Free energy of the Ising antiferromagnet on the four-dimensional hypercubic lattice with two types of bond

The infinite four-dimensional hypercubic lattice has a site at each integer (x,y,z,w). Sites that differ by (1,0,0,0), (0,1,0,0) or (0,0,1,0) share a bond of type 1, and those that differ by (0,0,0,1) share a bond of type 2. Each site has a spin + or −, and δᵢⱼ is 1 for equal spins and 0 otherwise. The Boltzmann weight has a factor (10/11)^δᵢⱼ for each bond of type 1 and (2/3)^δᵢⱼ for each bond of type 2. Up to a shift of the energy's zero, that is H = −ΣJσᵢσⱼ with βJ₁ = −0.048 and βJ₂ = −0.203. Z sums these weights on a box of N sites with free boundaries. Bound p = lim (ln Z)/N, which is −βf per site.

Bounds are rounded outwards (lower ones down, upper ones up), and the gaps between them come from the printed numbers.

The best product state found is uniform. By Gibbs–Bogoliubov, p is at least any state's entropy plus its mean log weight, here ln 2 + (3/2) ln(10/11) + (1/2) ln(2/3), so p ≥ 0.3474.

Order the sites by w, then z, then y, then x, and write the weight as a product of one factor W per site, which depends on that site and on a few earlier ones, its shield. Summing over the last site turns its W into a number R(shield), and so on backwards, so each site multiplies Z by between min R and max R. Moving a positive factor from some sites in one W to their translates in another leaves p unchanged, and can make R more even. Site 0 is the origin, and its shield is the first k of 1, 2, … = (−1,0,0,0), (0,−1,0,0), (0,0,−1,0), (0,0,0,−1), (0,0,1,−1), (0,1,0,−1), (1,0,0,−1), (1,−1,0,0), (0,1,−1,0), (1,0,−1,0), (0,1,1,−1), (1,0,1,−1), (1,1,0,−1), (−1,0,1,−1). Shield states are listed up to reversing all spins.

With nothing moved, only the sites that interact with site 0 matter.
W = (10/11)^(δ₀₁ + δ₀₂ + δ₀₃) · (2/3)^δ₀₄, so R(++++) = 0.501 + 1 = 1.501, R(+++−) = 0.751 + 0.667 = 1.418, R(++−+) = R(+−++) = R(+−−−) = 0.551 + 0.909 = 1.460, R(++−−) = R(+−+−) = R(+−−+) = 0.8264 + 0.6061 ≈ 1.433.
Hence, rounding outwards, 1.417 ≤ e^p ≤ 1.501, and 0.348 ≤ p ≤ 0.407.

At k = 5, move factors from 3,4 to 0,5.
W = (10/11)^(δ₀₁ + δ₀₂ + δ₀₃) · (2/3)^δ₀₄ · (55/54)^(δ₀₅ − δ₃₄), so R(+++++) = 1.483, R(++++−) = 0.492 + 1 = 1.492, R(+++−+) = 1.432, R(+++−−) = 1.430, R(++−++) = 1.470, R(++−+−) = 1.477, R(++−−+) = 1.421, R(++−−−) = 0.811 + 0.606 = 1.417, R(+−+++) = R(+−−−−) = 1.444, R(+−++−) = R(+−−−+) = 1.450, R(+−+−+) = R(+−−+−) = 1.448, R(+−+−−) = R(+−−++) = 1.444.
Hence, rounding outwards, 1.417 ≤ e^p ≤ 1.492, and 0.348 ≤ p ≤ 0.401.

At k = 6, move factors from 2,4 to 0,6; 3,4 to 0,5; 4,6 to 2,0 and 4,5 to 3,0.
W = (10/11)^(δ₀₁ + δ₀₂ + δ₀₃) · (2/3)^δ₀₄ · (41/40)^(δ₀₅ + δ₀₆ − δ₂₄ − δ₃₄) · (139/140)^(δ₀₂ + δ₀₃ − δ₄₅ − δ₄₆). The 32 sums run from R(+−−−++) = 0.909 + 0.517 = 1.426 to R(+−−+++) = 0.646 + 0.826 = 1.472.
Hence, rounding outwards, 1.426 ≤ e^p ≤ 1.473, and 0.354 ≤ p ≤ 0.388.

Next, arbitrary moved factors are optimized for each side separately, the lower one by a local search. The upper bound is then the Markov entropy decomposition, which replaces the entropy per site by that of a site given its shield. Gaps are relative to Δ = p − 0.3474, the gain over uniformly random states, which is 0.0245 at the midpoint of the best bounds.
k | shield states | p ≥ | p ≤ | gap/Δ | time
4 | 8 | 0.349 | 0.407 | 237% | 0.04 s
5 | 16 | 0.354 | 0.394 | 163% | 0.04 s
6 | 32 | 0.359 | 0.386 | 110% | 0.08 s
7 | 64 | 0.368 | 0.384 | 65% | 0.09 s
8 | 128 | 0.3686 | 0.3779 | 38% | 0.08 s
10 | 512 | 0.3695 | 0.3748 | 22% | 0.3 s
12 | 2,048 | 0.3696 | 0.3747 | 21% | 1 s
14 | 8,192 | 0.3697 | 0.3741 | 18% | 7 s

The Bethe approximation, 0.3713, is not excluded by the bounds. At k = 10, the upper bound is 0.407 with nothing moved, no better with one-site factors, 0.3749 with pairs, no better with triples and 0.3748 with four-site factors, as with all factors.

The local distribution that attains the k = 14 upper bound has, uncertified, ⟨δᵢⱼ⟩ = 0.455 on type 1 and ⟨δᵢⱼ⟩ = 0.392 on type 2, against 0.500 and 0.500 in the product state. With the weight (2/3)^(δᵢⱼ) changed to w^(δᵢⱼ), w = 5/9 gives p ≤ 0.3067 and w = 4/5 gives p ≤ 0.4497. As p is convex in ln w, with slope ⟨δᵢⱼ⟩ on type 2, chords to p ≥ 0.3697 prove 0.345 ≤ ⟨δᵢⱼ⟩ ≤ 0.439, averaged over bonds of type 2.